Borromean windows of ABCD and its parts, in hollow wells

Particles move in the three-dimensional continuum at zero total momentum, with H = Σkᵢpᵢ² + gΣxᵢⱼ v(rᵢⱼ), p = −i∇ and v(r) = −r² exp(−r). Here k = ħ²/2m is 1 for A, 1 for B, 1 for C and 1 for D, and x is 1 for AB, 0.85 for AC, 1 for AD, 0 for BC, 0 for BD and 0 for CD. For ABC, ABD, ACD and ABCD, numbered as written, bound the critical g above which H has negative spectrum. Which can be bound while none of their parts is?

Bounds are rounded outwards (lower ones down, upper ones up), which can only narrow a proved window. The table's ratios come from the printed bounds, and are also rounded outwards.

Counting nodes at zero energy shows that p² + gv first binds at g₀ ∈ [0.21685, 0.21686]. So a pair binds at g₀(kᵢ + kⱼ)/x, which is in [0.4337, 0.4338] for AB, [0.5102, 0.5103] for AC and [0.4337, 0.4338] for AD.
If the kinetic energy T is at least Σaᵢⱼpᵢⱼ², with each pᵢⱼ conjugate to rᵢⱼ, then H ≥ 0 for g ≤ g₀ min(a/x). The naive shares (kᵢ + kⱼ)/(number of bodies − 1) drop each pair's overall motion, and Hall and Post's (kᵢ + kⱼ)(mᵢ + mⱼ)/Σm do not. Better still, take a simplex with squared edges Dᵢⱼ, put (Dⱼₗ − Dᵢₗ)/2Dᵢⱼ of each spectator's pₗ into pᵢⱼ, match T whenever pᵢ = −pⱼ and the rest vanish, and tune D until a is nearly proportional to x. Shares and their equations are exact rationals, used unrounded, and decimals of a/x are rounded down. In the other direction, a trial state has negative energy above g = ⟨T⟩/⟨−Σxv⟩.

ABC. For AB and AC, the naive a/x = (1, 20/17) gives 0.2168, and Hall and Post's (4/3, 1.568) gives 0.2891. Edges D₁₂ = 29, D₁₃ = 89 and D₂₃ = 95 give p₁₂ = (p₁ − p₂)/2 + (3/29)p₃, p₁₃ = (p₁ − p₃)/2 + (33/89)p₂ and p₂₃ = (p₂ − p₃)/2 + (6/19)p₁. Matching needs
a₁₂ + 0.0167 a₁₃ + 0.0339 a₂₃ ≈ 2
0.1573 a₁₂ + a₁₃ + 0.6655 a₂₃ ≈ 2
0.3641 a₁₂ + 0.7583 a₁₃ + a₂₃ ≈ 2
so T ≈ 1.972 p₁₂² + 1.689 p₁₃² + 0.001129 p₂₃². Now a/x ≥ (1.971, 1.987), and nothing binds up to 0.4274. A Gaussian with ⟨r²⟩ ≈ (49.4, 70.6, 88.9) has ⟨T⟩ ≤ 0.1449 and ⟨Σxv⟩ ≤ −0.2292, so its energy is negative from g = 0.6322.

ABD. For AB and AD, the naive a/x = (1, 1) gives 0.2168, and Hall and Post's (4/3, 4/3) gives 0.2891. Edges D₁₂ = 26, D₁₃ = 26 and D₂₃ = 38 give p₁₂ = (p₁ − p₂)/2 + (3/13)p₃, p₁₃ = (p₁ − p₃)/2 + (3/13)p₂ and p₂₃ = (p₂ − p₃)/2. Matching needs
a₁₂ + (49/676) a₁₃ + (1/4) a₂₃ = 2
(49/676) a₁₂ + a₁₃ + (1/4) a₂₃ = 2
(361/676) a₁₂ + (361/676) a₁₃ + a₂₃ = 2
so T = (676/363) p₁₂² + (676/363) p₁₃² + (4/363) p₂₃². Now a/x ≥ (1.862, 1.862), and nothing binds up to 0.4037. A Gaussian with ⟨r²⟩ ≈ (56.1, 56.1, 82.1) has ⟨T⟩ ≤ 0.1498 and ⟨Σxv⟩ ≤ −0.2545, so its energy is negative from g = 0.5887.

ACD. For AC and AD, the naive a/x = (20/17, 1) gives 0.2168, and Hall and Post's (1.568, 4/3) gives 0.2891. Edges D₁₂ = 89, D₁₃ = 29 and D₂₃ = 95 give p₁₂ = (p₁ − p₂)/2 + (33/89)p₃, p₁₃ = (p₁ − p₃)/2 + (3/29)p₂ and p₂₃ = (p₂ − p₃)/2 − (6/19)p₁. Matching needs
a₁₂ + 0.1573 a₁₃ + 0.6655 a₂₃ ≈ 2
0.0167 a₁₂ + a₁₃ + 0.0339 a₂₃ ≈ 2
0.7583 a₁₂ + 0.3641 a₁₃ + a₂₃ ≈ 2
so T ≈ 1.689 p₁₂² + 1.972 p₁₃² + 0.001129 p₂₃². Now a/x ≥ (1.987, 1.971), and nothing binds up to 0.4274. A Gaussian with ⟨r²⟩ ≈ (70.6, 49.4, 88.9) has ⟨T⟩ ≤ 0.1449 and ⟨Σxv⟩ ≤ −0.2292, so its energy is negative from g = 0.6322.

ABCD. For AB, AC and AD, the naive a/x = (2/3, 0.7843, 2/3) gives 0.1445, and Hall and Post's (1, 20/17, 1) gives 0.2168. Edges D₁₂ = 49, D₁₃ = 120, D₁₄ = 49, D₂₃ = 136, D₂₄ = 72 and D₃₄ = 136 give p₁₂ = (p₁ − p₂)/2 + (8/49)p₃ + (23/98)p₄, p₁₃ = (p₁ − p₃)/2 + (29/80)(p₂ + p₄), p₁₄ = (p₁ − p₄)/2 + (23/98)p₂ + (8/49)p₃, p₂₃ = (p₂ − p₃)/2 + (71/272)p₁ + (4/17)p₄, p₂₄ = (p₂ − p₄)/2 and p₃₄ = (p₃ − p₄)/2 − (71/272)p₁ − (4/17)p₂. Matching needs
a₁₂ + 0.0189 a₁₃ + 0.0704 a₁₄ + 0.0571 a₂₃ + (1/4) a₂₄ + 0.00066 a₃₄ ≈ 2
0.1134 a₁₂ + a₁₃ + 0.1134 a₁₄ + 0.5792 a₂₃ + 0.5792 a₃₄ ≈ 2
0.0704 a₁₂ + 0.0189 a₁₃ + a₁₄ + 0.00066 a₂₃ + (1/4) a₂₄ + 0.0571 a₃₄ ≈ 2
0.4399 a₁₂ + 0.7439 a₁₃ + 0.0051 a₁₄ + a₂₃ + (1/4) a₂₄ + 0.5407 a₃₄ ≈ 2
0.5398 a₁₂ + 0.5398 a₁₄ + 0.0701 a₂₃ + a₂₄ + 0.0701 a₃₄ ≈ 2
0.0051 a₁₂ + 0.7439 a₁₃ + 0.4399 a₁₄ + 0.5407 a₂₃ + (1/4) a₂₄ + a₃₄ ≈ 2
so T ≈ 1.836 p₁₂² + 1.583 p₁₃² + 1.836 p₁₄² + 0.0005835 p₂₃² + 0.01740 p₂₄² + 0.0005835 p₃₄². Now a/x ≥ (1.836, 1.862, 1.836), and nothing binds up to 0.3981. A Gaussian with ⟨r²⟩ ≈ (51.9, 74.2, 51.9, 96.2, 77.1, 96.2) has ⟨T⟩ ≤ 0.2085 and ⟨Σxv⟩ ≤ −0.3552, so its energy is negative from g = 0.5870.

Sums of correlated Gaussians (their number and time in brackets) give upper bounds. A cluster also has negative spectrum once any part of it does, which gives the better upper bound 0.4338 for ABC (from AB) and 0.4338 for ACD (from AD). The last column is the critical g relative to the g at which one of the cluster's pairs first binds, so it is at most 1.
cluster | critical g ≥ | ≤, small basis | ≤, large basis | ratio
ABC | 0.4274 | 0.4363 (8, 0.1 s) | 0.4348 (32, 0.9 s) | [0.985, 1.000]
ABD | 0.4037 | 0.4437 (8, 0.1 s) | 0.4313 (32, 0.6 s) | [0.930, 0.995]
ACD | 0.4274 | 0.4362 (8, 0.2 s) | 0.4343 (32, 0.9 s) | [0.985, 1.000]
ABCD | 0.3981 | 0.4419 (10, 0.2 s) | 0.4310 (48, 2.5 s) | [0.917, 0.994]
For ABC no window below the pair's 0.4337 is proved. ABD is bound with no bound part for 0.4313 < g ≤ 0.4337. For ACD no window below the pair's 0.4337 is proved. ABCD has negative spectrum before any pair does, but ABD is only excluded up to 0.4037, so which of them binds first is undecided.